Two strictly correlated electrons in a triple dot

In the continuous plane, the density ρ is a sum of normalized Gaussians ∝ exp(−a|r − R|²) with centres R on the z axis: weight 1 with a = 1 at z = 0, weight 0.25 with a = 0.5 at z = 2.5 and weight 0.75 with a = 0.5 at z = 6.5. At distance d the two electrons repel with 1/d. V is the least mean repulsion of any plan, a joint distribution of their positions with density ρ.

Bounds on V are rounded outwards (lower ones down, upper ones up). Percentages come from the printed numbers.

Let s be the distance from the z axis. Each electron has ⟨z⟩ = 2.75, a variance of 9.81 in z, and ⟨s²⟩ = 0.750. The mean d² is at most about 4(9.81 + 0.750), which would need a fixed centre of mass. As 1/d is falling and convex in d², V ≥ 0.1538, which misses by 15% of V (in percentages, the best upper bound below stands for V). Independent electrons would repel by 0.594 (uncertified).

Putting them on opposite sides of the axis keeps ρ and maximizes d² = (z − z′)² + (s + s′)², which leaves a transport problem in the half-plane of (z, s). On a mesh, a plan that pairs cells gives an upper bound. A bilinear Kantorovich potential with u(r) + u(r′) ≤ 1/d everywhere gives V ≥ ∫ρu. Both allow for the curvature of 1/d, at most 2/d³, inside the cells, and for the density beyond the mesh.
cells | V ≥ | V ≤ | gap/V | time
18×6 | 0.1671 | 0.1826 | 8.6% | 0.2 s
30×10 | 0.1774 | 0.1813 | 2.2% | 0.3 s
48×16 | 0.17969 | 0.18074 | 0.58% | 3 s
72×24 | 0.18017 | 0.18057 | 0.22% | 31 s
108×36 | 0.180328 | 0.180501 | 0.096% | 410 s

Moving the dots, with their shapes fixed (72×24 cells):
centres | V ≥ | V ≤
0, 0.625, 1.625 | 0.4011 | 0.4026
0, 1.25, 3.25 | 0.2949 | 0.2958
0, 3.75, 9.75 | 0.1285 | 0.1289

The rest is uncertified, from the finest mesh. For an electron at a given z, the table has the density per unit length, the mean number to its left, its partner's mean position and distance, u on and off the axis, and half the Hartree potential on the axis, which an independent partner would give. Only the potentials' slopes are comparable.
z | per length | number to the left | partner's z | distance | u, s = 0 | u, s = 0.7 | ½v_H
−1 | 0.21 | 0.08 | 2.7 | 3.9 | 0.142 | 0.134 | 0.66
0 | 0.57 | 0.50 | 5.8 | 6.1 | 0.175 | 0.172 | 1.00
1 | 0.24 | 0.94 | 6.8 | 6.5 | 0.196 | 0.194 | 0.74
2 | 0.10 | 1.07 | −1.0 | 3.6 | 0.179 | 0.165 | 0.51
3 | 0.09 | 1.17 | −0.7 | 4.1 | 0.108 | 0.101 | 0.43
4 | 0.05 | 1.24 | −0.6 | 4.9 | 0.056 | 0.052 | 0.39
5 | 0.10 | 1.30 | −0.4 | 5.7 | 0.019 | 0.017 | 0.45
6 | 0.26 | 1.48 | −0.1 | 6.3 | −0.009 | −0.010 | 0.56
7 | 0.26 | 1.77 | 0.5 | 6.7 | −0.032 | −0.034 | 0.54
8 | 0.10 | 1.95 | 1.1 | 7.1 | −0.053 | −0.054 | 0.38

The plan has a correlation coefficient of −0.67 along the axis and −0.85 across it. Its mean d² is 35.5, against the limit of 42.2, and d has mean 5.84 and spread 1.2. With 0.99 electrons below z = 1.25, both lie on one side of it with probability 0.04; the least possible is 0.01, and independence gives 0.50.